H₅⁴⁺ as an irregular planar cluster, lowest π state: a lower bound from the local energy, built term by term

An electron moves around these fixed nuclei, with positions (x, y, z) in bohr:
  1: charge 1 at (0, 0.7, 0)
  2: charge 1 at (−4.5, 1.3, 0)
  3: charge 1 at (−1.6, −2.3, 0)
  4: charge 1 at (2.7, −1.8, 0)
  5: charge 1 at (3.3, 2.1, 0)
E is the lowest level that is odd in z. In atomic units, without the constant repulsion between the nuclei, H = −∇²/2 + V, where V is the sum over the nuclei of −(charge)/(distance from the nucleus). The lowest such state is χ = z times a positive function, as it has no nodes beyond those that its symmetry forces. Since ∇²χ = 0, ∇²(χf) = χΔf, where Δf = ∇²f + 2∇χ·∇f/χ.
A variational calculation with many Gaussians gives E ≈ −1.0264 (computed). The task is to prove a lower bound without a basis set.

Terms that are alike share a coefficient, and are written as sums:
  Σ is over all the nuclei
  Σ_A is over nucleus 1
  Σ_B is over nucleus 2
  Σ_C is over nucleus 3
  Σ_D is over nucleus 4
  Σ_F is over nucleus 5
  Σ_L is over the pair (1, 5), 3.6 apart
  Σ_M is over the pair (1, 4), 3.7 apart
  Σ_N is over the pair (4, 5), 3.9 apart
  Σ_O is over the pair (3, 4), 4.3 apart
  Σ_P is over the pair (1, 2), 4.5 apart
  Σ_U is over the triple (1, 3, 4)
Inside a sum, a, b and d are the electron's distances from the first, second and third nucleus. So |∇a| = 1 and Δa = 4/a, and c = ∇a·∇b is the cosine of the angle between the directions to the two nuclei. Also r² = x² + y² + z².

The local energy of φ = χ exp(−S) is
  W = Hφ/φ = V + ΔS/2 − |∇S|²/2.
For any state ψ of this symmetry, integration by parts gives ⟨ψ|H − W|ψ⟩ = ∫|∇ψ − ψ∇φ/φ|²/2 ≥ 0, so E ≥ inf W (Barta's inequality). Here S must be finite inside the region. It may have cusps, but no kink across a surface, which would add a delta function to W. W is concave in the coefficients of S, so optimizing them is a convex problem with one constraint for each configuration, and only a few constraints are active. Adding a multiple of f to S changes W at the rate Δf/2 − ∇S·∇f. It can raise the best bound by at most its coefficient times the sum of these rates, weighted by the active constraints' Lagrange multipliers. Limits are for ε → 0⁺. Where W diverges, the constraint is that its leading coefficient is not negative, and the rates are those of that coefficient. The rates use the printed coefficients. Multipliers and optimized values are only computed. The multipliers add up to 1, apart from those where W diverges, and negligible ones are left out. “Proved” means that W ≥ the bound was verified for all configurations by interval arithmetic on boxes, with 1/r as a coordinate far away, and with each pole bounded through its coefficient. Proved bounds are rounded down, and the gaps and their percentages come from the bounds and E as printed.

Start with S = α Σ_A(a) + β Σ_B(a) + γ Σ_C(a) + δ Σ_D(a) + η Σ_F(a), a product of orbitals on all the nuclei. W's poles at the nuclei must not be negative, so α ≥ 1/2, β ≥ 1/2, γ ≥ 1/2, δ ≥ 1/2 and η ≥ 1/2. But far away all the ∇a are parallel, so |∇S|² tends to at least 25/4, and the best bound is only −25/8. S needs each cusp only near its own nucleus.

Each new term comes from a scan of simple ones, with additive constants sized from the variational calculation. Every candidate in turn is added, with all the coefficients roughly optimized, and one is picked by how close its bound comes to the computed E, with a penalty for a long formula. The other candidates shown are sampled afterwards, favouring those that gain, but leaving out any that beat it or nearly tie. Pairs of the candidates shown are tried too, though some may be skipped. A pair is kept only if it looks clearly better than those tried that include the term picked and have no tiny coefficient. The search also tries dropping a term that it added earlier, or changing any additive constant in it. These tries are reported only when they are adopted.

Round 1. About 390 candidates are tried for a term ζf, including these:
  f = Σ_N(1/(a + b)), Δf = Σ_N(−4/(a(a + b)²) − 4/(b(a + b)²) + 4(1 + c)/(a + b)³).
  f = Σ_N((a − b)²), Δf = Σ_N(20 − 8a/b − 8b/a − 4c).
  f = Σ_M((a − b)³), Δf = Σ_M(−12a²/b + 48a + 12b²/a − 48b − 12ac + 12bc).
  f = 1/(20 + r²), Δf = 8r²/(20 + r²)³ − 10/(20 + r²)².
  f = ln(2 Σ_A(exp(−0.5a)) + Σ_B(exp(−0.5a)) + Σ_C(exp(−0.5a)) + Σ_D(exp(−0.5a)) + Σ_F(exp(−0.5a))).
With all the coefficients optimized again:
  f | best ζ | bound
  Σ_N(1/(a + b)) | −3.4 | −2.654
  Σ_N((a − b)²) | −0.038 | −2.177
  Σ_M((a − b)³) | no gain (meaning under about 1% of what is left to gain)
  1/(20 + r²) | no gain
  ln(2 Σ_A(exp(−0.5a)) + Σ_B(exp(−0.5a)) + Σ_C(exp(−0.5a)) + Σ_D(exp(−0.5a)) + Σ_F(exp(−0.5a))) | −1.3 | −1.042
Keep ln(2 Σ_A(exp(−0.5a)) + Σ_B(exp(−0.5a)) + Σ_C(exp(−0.5a)) + Σ_D(exp(−0.5a)) + Σ_F(exp(−0.5a))), so that S = α Σ_A(a) + β Σ_B(a) + γ Σ_C(a) + δ Σ_D(a) + η Σ_F(a) + ζ ln(2 Σ_A(exp(−0.5a)) + Σ_B(exp(−0.5a)) + Σ_C(exp(−0.5a)) + Σ_D(exp(−0.5a)) + Σ_F(exp(−0.5a))).
With ζ = −1.28, η = 0.15, δ = 0.14, γ = 0.16, β = 0.101 and α = 0.027, E ≥ −1.0433 is proved, which leaves a gap of 0.017 to the computed E.
At the optimum, the active constraints are:
  (1) (1.2, −0.4, 2.2), 2.7 from nucleus 1: multiplier 0.67
  (2) (−2.9, −3.2, 0), 1.6 from nucleus 3: multiplier 0.15
  (3) (−0.3, 2, 0), 1.3 from nucleus 1: multiplier 0.14
  (4) (−0.8, −0.6, 2.1), 2.6 from nucleus 1: multiplier 0.04

Round 2. About 340 candidates are tried for a term κf, including these:
  f = Σ_L(ln(20 + ab)), Δf = Σ_L(4a/(b(20 + ab)) + 4b/(a(20 + ab)) + 2c/(20 + ab) − a²/(20 + ab)² − b²/(20 + ab)² − 2abc/(20 + ab)²).
  f = √(20 + r²), Δf = 5/√(20 + r²) − r²/((20 + r²)√(20 + r²)).
  f = Σ_O(ln(20 + (a − b)²)), Δf = Σ_O(8(a − b)/(a(20 + (a − b)²)) − 8(a − b)/(b(20 + (a − b)²)) + 4(1 − c)/(20 + (a − b)²) + 8(a − b)²(c − 1)/(20 + (a − b)²)²).
  f = ln(Σ(1/(5 + a))), for which, with m for the sum, ∇m = Σ((−1/(5 + a)²)∇a), Δm = Σ(2/(5 + a)³ − 4/(a(5 + a)²)) and Δf = Δm/m − |∇m|²/m².
  f = Σ_L(ln(5 + ab)), Δf = Σ_L(4a/(b(5 + ab)) + 4b/(a(5 + ab)) + 2c/(5 + ab) − a²/(5 + ab)² − b²/(5 + ab)² − 2abc/(5 + ab)²).
  f = Σ_N((a − b)³), Δf = Σ_N(−12a²/b + 48a + 12b²/a − 48b − 12ac + 12bc).
With all the coefficients optimized again:
  f | rates at (1), (2), (3), (4) | weighted sum | best κ | bound
  Σ_L(ln(20 + ab)) | 0.00753, −0.165, 0.110, −0.00565 | −0.0045 | −0.12 | −1.0425
  √(20 + r²) | 0.083, −0.39, 0.15, 0.11 | 0.023 | 0.20 | −1.0395
  Σ_O(ln(20 + (a − b)²)) | 0.041, −0.18, 0.039, 0.010 | 0.0063 | no gain
  ln(Σ(1/(5 + a))) | 0.0042, 0.032, −0.024, 0.0014 | 0.0043 | 1.9 | −1.0384
  Σ_L(ln(5 + ab)) | −0.018, −0.23, 0.22, −0.046 | −0.018 | −0.055 | −1.0421
  Σ_N((a − b)³) | −3.2, 2.7, −0.29, −1.8 | −1.9 | −0.00035 | −1.0423
Keep ln(Σ(1/(5 + a))), so that S = α Σ_A(a) + β Σ_B(a) + γ Σ_C(a) + δ Σ_D(a) + η Σ_F(a) + ζ ln(2 Σ_A(exp(−0.5a)) + Σ_B(exp(−0.5a)) + Σ_C(exp(−0.5a)) + Σ_D(exp(−0.5a)) + Σ_F(exp(−0.5a))) + κ ln(Σ(1/(5 + a))).
With κ = 1.9, ζ = −1.5, η = 0.17, δ = 0.167, γ = 0.19, β = 0.1194 and α = 0.0416, E ≥ −1.0388 is proved, which leaves a gap of 0.012.
At the optimum, the active constraints are:
  (1) (2.03, −0.15, 2.23), 2.9 from nucleus 4: multiplier 0.505
  (2) (−1.7, −0.6, 1.6), 2.3 from nucleus 3: multiplier 0.39
  (3) (5.3, −1.5, 0), 2.6 from nucleus 4: multiplier 0.1
  (4) (0.3, 2.8, 0), 2.1 from nucleus 1: multiplier 0.005
  (5) (ε, 0.7, 0), on nucleus 1: εW → 2α − 0.766ζ − 0.122κ − 1 (to three digits), multiplier 0.048

Round 3. About 330 candidates are tried for a term νf, including these:
  f = ln(2 Σ_A(exp(−a)) + Σ_B(exp(−a)) + Σ_C(exp(−a)) + Σ_D(exp(−a)) + Σ_F(exp(−a))).
  f = ln(Σ_A(exp(−0.5a)) + 0.5 Σ_B(exp(−0.5a)) + Σ_C(exp(−0.5a)) + Σ_D(exp(−0.5a)) + Σ_F(exp(−0.5a))).
  f = Σ_N(b/(3 + a)), Δf = Σ_N(4/(b(3 + a)) − 4b/(a(3 + a)²) − 2c/(3 + a)² + 2b/(3 + a)³).
  f = ln(Σ_A(exp(−0.5a)) + Σ_B(exp(−0.5a)) + Σ_C(exp(−0.5a)) + Σ_D(exp(−0.5a)) + 0.5 Σ_F(exp(−0.5a))).
  f = 1/Σ(1/(1 + a)), for which, with m for the sum, ∇m = Σ((−1/(1 + a)²)∇a), Δm = Σ(2/(1 + a)³ − 4/(a(1 + a)²)) and Δf = 2|∇m|²/m³ − Δm/m².
With all the coefficients optimized again:
  f | rates at (1), (2), (3), (4), (5) | weighted sum | best ν | bound
  ln(2 Σ_A(exp(−a)) + Σ_B(exp(−a)) + Σ_C(exp(−a)) + Σ_D(exp(−a)) + Σ_F(exp(−a))) | 0.20, 0.018, 0.39, 0.024, −1.9 | 0.056 | 0.072 | −1.0353
  ln(Σ_A(exp(−0.5a)) + 0.5 Σ_B(exp(−0.5a)) + Σ_C(exp(−0.5a)) + Σ_D(exp(−0.5a)) + Σ_F(exp(−0.5a))) | 0.043, −0.042, 0.21, 0.020, −0.64 | −0.0043 | −0.40 | −1.0377
  Σ_N(b/(3 + a)) | 0.026, −0.010, −0.0029, 0.062, 0 | 0.0093 | 0.058 | −1.0379
  ln(Σ_A(exp(−0.5a)) + Σ_B(exp(−0.5a)) + Σ_C(exp(−0.5a)) + Σ_D(exp(−0.5a)) + 0.5 Σ_F(exp(−0.5a))) | 0.053, −0.056, 0.21, 0.034, −0.65 | −0.0051 | −0.30 | −1.0378
  1/Σ(1/(1 + a)) | −0.021, 0.017, −0.11, −0.016, 0.59 | 0.013 | 0.065 | −1.0379
Keep ln(2 Σ_A(exp(−a)) + Σ_B(exp(−a)) + Σ_C(exp(−a)) + Σ_D(exp(−a)) + Σ_F(exp(−a))), so that S = α Σ_A(a) + β Σ_B(a) + γ Σ_C(a) + δ Σ_D(a) + η Σ_F(a) + ζ ln(2 Σ_A(exp(−0.5a)) + Σ_B(exp(−0.5a)) + Σ_C(exp(−0.5a)) + Σ_D(exp(−0.5a)) + Σ_F(exp(−0.5a))) + κ ln(Σ(1/(5 + a))) + ν ln(2 Σ_A(exp(−a)) + Σ_B(exp(−a)) + Σ_C(exp(−a)) + Σ_D(exp(−a)) + Σ_F(exp(−a))).
With ν = 0.07, κ = 1.96, ζ = −1.73, η = 0.16, δ = 0.162, γ = 0.176, β = 0.12 and α = 0.024, E ≥ −1.0358 is proved, which leaves a gap of 0.0094.
At the optimum, the active constraints with the largest multipliers are:
  (1) (1.35, −0.18, 2.14), 2.7 from nucleus 1: multiplier 0.414
  (2) (−1.9, −1.6, 1.9), 2.0 from nucleus 3: multiplier 0.3
  (3) (2.5, −0.9, 2), 2.2 from nucleus 4: multiplier 0.15
  (4) (−0.3, 2.2, 0), 1.5 from nucleus 1: multiplier 0.12

Round 4. About 320 candidates are tried for a term τf, including these:
  f = Σ_O(ln(20 + ab)), Δf = Σ_O(4a/(b(20 + ab)) + 4b/(a(20 + ab)) + 2c/(20 + ab) − a²/(20 + ab)² − b²/(20 + ab)² − 2abc/(20 + ab)²).
  f = x²/√(5 + r²), Δf = −9x²/((5 + r²)√(5 + r²)) + 3r²x²/((5 + r²)²√(5 + r²)) + 2/√(5 + r²).
  f = Σ_U(ln(a + b + d)).
  f = Σ_P(ln(2 + (a − b)²)), Δf = Σ_P(8(a − b)/(a(2 + (a − b)²)) − 8(a − b)/(b(2 + (a − b)²)) + 4(1 − c)/(2 + (a − b)²) + 8(a − b)²(c − 1)/(2 + (a − b)²)²).
  f = Σ_P(ln(5 + (a − b)²)), Δf = Σ_P(8(a − b)/(a(5 + (a − b)²)) − 8(a − b)/(b(5 + (a − b)²)) + 4(1 − c)/(5 + (a − b)²) + 8(a − b)²(c − 1)/(5 + (a − b)²)²).
  f = Σ_N((a − b)⁴), Δf = Σ_N(16(a − b)³/a − 16(a − b)³/b + 24(1 − c)(a − b)²).
  f = Σ_N((a − b)³).
With all the coefficients optimized again:
  f | best τ | bound
  Σ_O(ln(20 + ab)) | 0.20 | −1.0333
  x²/√(5 + r²) | −0.0053 | −1.0351
  Σ_U(ln(a + b + d)) | −0.10 | −1.0343
  Σ_P(ln(2 + (a − b)²)) | no gain
  Σ_P(ln(5 + (a − b)²)) | no gain
  Σ_N((a − b)⁴) | 0.000041 | −1.0351
  Σ_N((a − b)³) | −0.00027 | −1.0349
Keep Σ_O(ln(20 + ab)), so that S = α Σ_A(a) + β Σ_B(a) + γ Σ_C(a) + δ Σ_D(a) + η Σ_F(a) + ζ ln(2 Σ_A(exp(−0.5a)) + Σ_B(exp(−0.5a)) + Σ_C(exp(−0.5a)) + Σ_D(exp(−0.5a)) + Σ_F(exp(−0.5a))) + κ ln(Σ(1/(5 + a))) + ν ln(2 Σ_A(exp(−a)) + Σ_B(exp(−a)) + Σ_C(exp(−a)) + Σ_D(exp(−a)) + Σ_F(exp(−a))) + τ Σ_O(ln(20 + ab)).
With τ = 0.2, ν = 0.1, κ = 2.45, ζ = −1.85, η = 0.156, δ = 0.143, γ = 0.153, β = 0.12 and α = 0.04, E ≥ −1.0336 is proved, which leaves a gap of 0.0072.
At the optimum, the active constraints with the largest multipliers are:
  (1) (1.2, −0.3, 1.8), 2.4 from nucleus 1: multiplier 0.283
  (2) (0.04, 2.47, 0), 1.8 from nucleus 1: multiplier 0.23
  (3) (−1.8, −1.76, 1.87), 2.0 from nucleus 3: multiplier 0.19
  (4) (−3.62, −4.17, 0), 2.8 from nucleus 3: multiplier 0.15

Round 5. About 310 candidates are tried for a term ξf, including these:
  f = ln(Σ_A(exp(−0.6a)) + 2 Σ_B(exp(−0.6a)) + Σ_C(exp(−0.6a)) + Σ_D(exp(−0.6a)) + Σ_F(exp(−0.6a))).
  f = Σ_M(ln(5 + (a − b)²)), Δf = Σ_M(8(a − b)/(a(5 + (a − b)²)) − 8(a − b)/(b(5 + (a − b)²)) + 4(1 − c)/(5 + (a − b)²) + 8(a − b)²(c − 1)/(5 + (a − b)²)²).
  f = 1/Σ(a), for which, with m for the sum, ∇m = Σ((1)∇a), Δm = Σ(4/a) and Δf = 2|∇m|²/m³ − Δm/m².
  f = ln(20 + r²), Δf = 10/(20 + r²) − 4r²/(20 + r²)².
  f = ln(Σ_A(exp(−a)) + Σ_B(exp(−a)) + Σ_C(exp(−a)) + 0.5 Σ_D(exp(−a)) + Σ_F(exp(−a))).
  f = ln(Σ_A(exp(−0.6a)) + 0.5 Σ_B(exp(−0.6a)) + Σ_C(exp(−0.6a)) + Σ_D(exp(−0.6a)) + Σ_F(exp(−0.6a))).
With all the coefficients optimized again:
  f | best ξ | bound
  ln(Σ_A(exp(−0.6a)) + 2 Σ_B(exp(−0.6a)) + Σ_C(exp(−0.6a)) + Σ_D(exp(−0.6a)) + Σ_F(exp(−0.6a))) | 0.25 | −1.0321
  Σ_M(ln(5 + (a − b)²)) | 0.0035 | −1.0331
  1/Σ(a) | no gain
  ln(20 + r²) | 0.065 | −1.0330
  ln(Σ_A(exp(−a)) + Σ_B(exp(−a)) + Σ_C(exp(−a)) + 0.5 Σ_D(exp(−a)) + Σ_F(exp(−a))) | no gain
  ln(Σ_A(exp(−0.6a)) + 0.5 Σ_B(exp(−0.6a)) + Σ_C(exp(−0.6a)) + Σ_D(exp(−0.6a)) + Σ_F(exp(−0.6a))) | no gain
Keep ln(Σ_A(exp(−0.6a)) + 2 Σ_B(exp(−0.6a)) + Σ_C(exp(−0.6a)) + Σ_D(exp(−0.6a)) + Σ_F(exp(−0.6a))), so that S = α Σ_A(a) + β Σ_B(a) + γ Σ_C(a) + δ Σ_D(a) + η Σ_F(a) + ζ ln(2 Σ_A(exp(−0.5a)) + Σ_B(exp(−0.5a)) + Σ_C(exp(−0.5a)) + Σ_D(exp(−0.5a)) + Σ_F(exp(−0.5a))) + κ ln(Σ(1/(5 + a))) + ν ln(2 Σ_A(exp(−a)) + Σ_B(exp(−a)) + Σ_C(exp(−a)) + Σ_D(exp(−a)) + Σ_F(exp(−a))) + τ Σ_O(ln(20 + ab)) + ξ ln(Σ_A(exp(−0.6a)) + 2 Σ_B(exp(−0.6a)) + Σ_C(exp(−0.6a)) + Σ_D(exp(−0.6a)) + Σ_F(exp(−0.6a))).
With ξ = 0.25, τ = 0.22, ν = 0.1, κ = 2.4, ζ = −2.26, η = 0.155, δ = 0.145, γ = 0.1486, β = 0.1286 and α = −0.0226, E ≥ −1.0323 is proved, which leaves a gap of 0.0059.

So far, S = −0.0226 Σ_A(a) + 0.1286 Σ_B(a) + 0.1486 Σ_C(a) + 0.145 Σ_D(a) + 0.155 Σ_F(a) − 2.26 ln(2 Σ_A(exp(−0.5a)) + Σ_B(exp(−0.5a)) + Σ_C(exp(−0.5a)) + Σ_D(exp(−0.5a)) + Σ_F(exp(−0.5a))) + 2.4 ln(Σ(1/(5 + a))) + 0.1 ln(2 Σ_A(exp(−a)) + Σ_B(exp(−a)) + Σ_C(exp(−a)) + Σ_D(exp(−a)) + Σ_F(exp(−a))) + 0.22 Σ_O(ln(20 + ab)) + 0.25 ln(Σ_A(exp(−0.6a)) + 2 Σ_B(exp(−0.6a)) + Σ_C(exp(−0.6a)) + Σ_D(exp(−0.6a)) + Σ_F(exp(−0.6a)))
gives E ≥ −1.0323. The gap is 0.57% of the binding energy, −E.

The search went further. Those steps are left out, as each gained little or was not proved, but they did lead to a better bound. The best one proved is E ≥ −1.0318, which leaves a gap of 0.0054, and comes from
  S = 0.016 Σ_A(a) + 0.1288 Σ_B(a) + 0.144 Σ_C(a) + 0.147 Σ_D(a) + 0.149 Σ_F(a) − 2.11 ln(2 Σ_A(exp(−0.5a)) + Σ_B(exp(−0.5a)) + Σ_C(exp(−0.5a)) + Σ_D(exp(−0.5a)) + Σ_F(exp(−0.5a))) + 2.4 ln(Σ(1/(5 + a))) + 0.1 ln(2 Σ_A(exp(−a)) + Σ_B(exp(−a)) + Σ_C(exp(−a)) + Σ_D(exp(−a)) + Σ_F(exp(−a))) + 0.2 Σ_O(ln(20 + ab)) + 0.3 ln(Σ_A(exp(−0.6a)) + 2 Σ_B(exp(−0.6a)) + Σ_C(exp(−0.6a)) + Σ_D(exp(−0.6a)) + Σ_F(exp(−0.6a))) − 0.12 ln(0.5 Σ_A(exp(−0.6a)) + Σ_B(exp(−0.6a)) + Σ_C(exp(−0.6a)) + Σ_D(exp(−0.6a)) + Σ_F(exp(−0.6a))).